Quenched free energy of a disordered helix–coil chain

In this Zimm–Bragg model each unit of an infinite polymer is coil or helix. A step adds a unit, with weight u if coil or v if helix, times x unless it is the first unit of a helix. Steps are independently of type A with (u, v) = (1, 4), B with (u, v) = (4, 1) or C with (u, v) = (1, 1), with probabilities 1/2, 1/4 and 1/4, and x = 3 throughout. Bound γ = lim ⟨ln Z⟩/N = −βf per step.

Bounds are rounded outwards (lower ones down, upper ones up), as are the least and greatest ratios below. Gaps come from the printed numbers.

The state is the last unit, coil or helix. From the old state (row) to the new (column), the transfer matrices are A = [3 4; 3 12], B = [12 1; 12 3] and C = [3 1; 3 3].

By Jensen, averaging Z itself bounds γ from above: (1/2)A + (1/4)B + (1/4)C = [21 10; 21 30]/4 has the characteristic polynomial 4λ² − 51λ + 105 and top eigenvalue (51 + √921)/8 ≈ 10.1685, so γ ≤ 2.3193. Multiplying each type's matrix by some c > 0 only adds ⟨ln c⟩ to γ, but can improve this annealed bound (Morita). Annealing shifts the types' frequencies to 0.619, 0.266 and 0.115, and c = (5, 6, 13) counters that. It gives [141 59; 141 177]/4, with eigenvalue (159 + √8643)/4 ≈ 62.9919, and subtracting (1/2) ln 5 + (1/4) ln 6 + (1/4) ln 13 leaves γ ≤ 2.2492. Such weights on runs of 2 and 3 steps give 2.246337 and 2.2462532. From below, ln Z is convex in the entries' logarithms, so each entry may be replaced by its geometric mean: [4.2426 2; 4.2426 6] has eigenvalue 8.1639, and γ ≥ 2.0997.

End the product of matrices with the column e = (1, 2), which doesn't change γ. A step M after the k steps W multiplies Z by a weighted mean of the ratios of WMe's components to We's, whatever came earlier. So the mean logarithms of the least and greatest ratio bound γ.
k = 0: Ae = (11, 27): 11 to 27/2; Be = (14, 18): 9 to 14; Ce = (5, 9): 9/2 to 5. So (1/2) ln 11 + (1/4) ln 9 + (1/4) ln(9/2) ≤ γ ≤ (1/2) ln(27/2) + (1/4) ln 14 + (1/4) ln 5, or 2.124 ≤ γ ≤ 2.364.
k = 1: AAe = (141, 357): 141/11 to 119/9; ABe = (114, 258): 86/9 to 114/11; ACe = (51, 123): 41/9 to 51/11; BAe = (159, 213): 159/14 to 71/6; BBe = (186, 222): 37/3 to 93/7; BCe = (69, 87): 29/6 to 69/14; CAe = (60, 114): 12 to 38/3; CBe = (60, 96): 32/3 to 12; CCe = (24, 42): 14/3 to 24/5. So 2.223 ≤ γ ≤ 2.271.
k = 2: AAAe = (1851, 4707): 617/47 to 13.185; AABe = (1374, 3438): 9.630 to 458/47; AACe = (645, 1629): 543/119 to 215/47; ABAe = (1329, 3033): 443/38 to 1011/86; ABBe = (1446, 3222): 537/43 to 241/19; ABCe = (555, 1251): 417/86 to 185/38; ACAe = (636, 1548): 212/17 to 516/41; ACBe = (564, 1332): 444/41 to 188/17; ACCe = (240, 576): 192/41 to 80/17; BAAe = (2049, 2763): 683/53 to 921/71; BABe = (1626, 2142): 714/71 to 542/53; BACe = (735, 981): 327/71 to 245/53; BBAe = (2121, 2547): 707/62 to 849/74; BBBe = (2454, 2898): 483/37 to 409/31; BBCe = (915, 1089): 363/74 to 305/62; BCAe = (834, 1062): 278/23 to 354/29; BCBe = (816, 1008): 336/29 to 272/23; BCCe = (330, 414): 138/29 to 110/23; CAAe = (780, 1494): 13 to 249/19; CABe = (600, 1116): 186/19 to 10; CACe = (276, 522): 87/19 to 23/5; CBAe = (690, 1116): 23/2 to 93/8; CBBe = (780, 1224): 51/4 to 13; CBCe = (294, 468): 39/8 to 49/10; CCAe = (294, 522): 49/4 to 87/7; CCBe = (276, 468): 78/7 to 23/2; CCCe = (114, 198): 33/7 to 19/4. The unrounded ratios give 2.2418 ≤ γ ≤ 2.2511.

Gaps are relative to the plain annealed bound's excess over the last row's midpoint, 0.0731.
k | sequences | γ ≥ | γ ≤ | gap | time
2 | 27 | 2.2418 | 2.2511 | 13% | <0.01 s
3 | 81 | 2.2453 | 2.2472 | 2.6% | <0.01 s
4 | 243 | 2.24607 | 2.24644 | 0.51% | <0.01 s
5 | 729 | 2.246216 | 2.246286 | 0.096% | <0.01 s
6 | 2,187 | 2.246243 | 2.246257 | 0.019% | 0.02 s
7 | 6,561 | 2.2462482 | 2.2462510 | 0.0038% | 0.05 s
8 | 19,683 | 2.24624933 | 2.24624986 | 0.00073% | 0.1 s

The periodic chain ABCA = [1278 2736; 2862 6192] grows at 2.2293 per step, below γ. Long pure stretches, with eigenvalues (15 + √129)/2, (15 + √129)/2 and 3 + √3, give 2.3226, above γ.